Quantum bond vibrations in a C₁₈H₁₂²⁺ skeleton with one four-membered ring, one six-membered ring and two seven-membered rings

In a Su–Schrieffer–Heeger model without Coulomb terms, 16 π electrons in all, each of spin ½, move on 18 carbon atoms, bonded along 1–2–3–4–5–6–7–8–9–3, 1–4, 7–13–12–11–10–8, 10–18–17–16–15–14–11. The one-electron matrix h has −t on each of the 21 bonds, and each t is the coordinate of its own untruncated oscillator, with the potential (t − 1)²/κ and the quantum ω. In units of an unstrained bond's hopping, κ = 1 and ω = 0.1. Enclose the ground energy E, counted from the free oscillators' zero-point energy.

Bounds are rounded outwards (lower ones down, upper ones up), and both terms of a bond's energy are rounded so as to lower it. The tables' gaps come from the printed numbers.

At t = 1, det(x + h) = x¹⁸ − 21x¹⁶ + 178x¹⁴ − 787x¹² − 4x¹¹ + 1961x¹⁰ + 42x⁹ − 2776x⁸ − 152x⁷ + 2135x⁶ + 226x⁵ − 788x⁴ − 130x³ + 99x² + 18x − 1. The occupied Hückel levels are −2.476, −2.222, −1.819, −1.502, −1.446, −1.111, −0.960, −0.455, which before rounding give −23.984. A Lewis structure that doubles 1–4, 2–3, 5–6, 7–13, 8–9, 10–18, 11–12, 14–15, at t = 2, gives E ≤ −8·3 = −24.

At any geometry the electrons' energy is at least −tr|X| − 2μ, with X = h − μ, and tr|X| ≤ tr(A + XA⁻¹X)/2 for every matrix A > 0. That is quadratic in the t's, so H lies above a set of softened harmonic oscillators. For μ = 0 and a diagonal A, each atom adds −A/2. A bond gains −ct², with c the mean of 1/A on its two atoms, and its ground energy is −c/(1 − κc) + (ω/2)(√(1 − κc) − 1).
A = 2.5, as in McClelland's bound, gives E ≥ −18·1.25 − 21(0.6667 + 0.0113) = −36.738. Better, take A = 2.4 on the twelve atoms with two bonds and 2.8 on the six atoms with three bonds:
seven bonds of type 2–2: c = 5/12, 1 − κc = 7/12, energy −0.7143 − 0.0119
ten bonds of type 2–3: c = 65/168, 1 − κc = 103/168, energy −0.6311 − 0.0109
four bonds of type 3–3: c = 5/14, 1 − κc = 9/14, energy −0.5556 − 0.01
So E ≥ −(12·2.4 + 6·2.8)/2 − 7·0.7262 − 10·0.642 − 4·0.5656 = −36.5658.

From above, relaxing the bonds to t = 1 + κp, with p the bond order, moves the levels to −3.82, −3.40, −2.88, −2.39, −2.30, −1.81, −1.64, −1.09, at an elastic cost of 7.395. From the unrounded levels, that determinant gives E ≤ −31.279, and mixing in states with one phonon and one electron–hole pair gives E ≤ −31.371 (50 ms). The unrounded levels' HOMO–LUMO gap goes from 0.410 to 1.244. The tables give upper minus lower bound relative to the upper bound's gain over Hückel, here 7.387. The choice A = |X|, with μ at the Fermi level, makes the inequality exact at one geometry. At the relaxed one its diagonal is 2.04, 2.01, 2.29, 2.23, 2.19, 2.05, 2.44, 2.38, 2.11, 2.42, 2.44, 2.15, 2.15, 2.10, 2.19, 2.13, 2.19, 2.10. The first two rows are worked above, and the last bound is a separate certificate with a full matrix A.
A | E ≥ | gap
a number | −36.738 | 73%
by number of bonds | −36.5658 | 70%
|X| with every t ≈ 1.57 | no bound: the oscillators are unstable | undefined
|X| at the relaxed geometry | no bound: the oscillators are unstable | undefined
optimized (0.5 s) | −31.707 | 4.5%

The optimized A leaves frequencies of 0.12 to 0.81 times ω. Against the determinant it loses 0.428, 5.0% of that in the potential's minimum and 95.0% in zero-point energy, while the phonon admixture gains 0.092. Uncertified:
bonds | Hückel p | relaxed t | mean t in the lower bound
1–2 | 0.82 | 1.93 | 1.84
1–4 | 0.32 | 1.19 | 1.27
2–3 | 0.28 | 1.16 | 1.24
3–4 | 0.48 | 1.53 | 1.46
3–9 | 0.71 | 1.72 | 1.69
4–5 | 0.63 | 1.66 | 1.63
5–6 | 0.66 | 1.65 | 1.66
6–7 | 0.53 | 1.56 | 1.54
7–8 | 0.53 | 1.56 | 1.53
7–13 | 0.53 | 1.46 | 1.48
8–9 | 0.53 | 1.54 | 1.54
8–10 | 0.48 | 1.44 | 1.44
10–11 | 0.50 | 1.53 | 1.52
10–18 | 0.58 | 1.59 | 1.58
11–12 | 0.54 | 1.47 | 1.48
11–14 | 0.55 | 1.56 | 1.55
12–13 | 0.74 | 1.80 | 1.78
14–15 | 0.68 | 1.68 | 1.67
15–16 | 0.61 | 1.61 | 1.61
16–17 | 0.64 | 1.65 | 1.63
17–18 | 0.65 | 1.65 | 1.65

one change | range of relaxed t | E ≥, relaxed A | E ≥, optimized A | E ≤ | gap
ω = 0.03 | as above | unstable | −31.422 | −31.308 | 1.6%
ω = 0.3 | as above | unstable | −32.484 | −31.526 | 13%
ω = 0.5 | as above | unstable | −33.206 | −31.657 | 20%
ω = 1 | as above | unstable | −34.858 | −31.916 | 37%
κ = 0.1 | 1.03 to 1.08 | −24.766 | −24.765 | −24.717 | 6.5%
κ = 0.2 | 1.05 to 1.17 | −25.543 | −25.541 | −25.451 | 6.1%
κ = 0.3 | 1.07 to 1.26 | −26.318 | −26.314 | −26.187 | 5.8%
κ = 1.2 | 1.17 to 2.13 | unstable | −33.256 | −32.862 | 4.4%
κ = 1.5 | 1.19 to 2.43 | unstable | −35.593 | −35.107 | 4.4%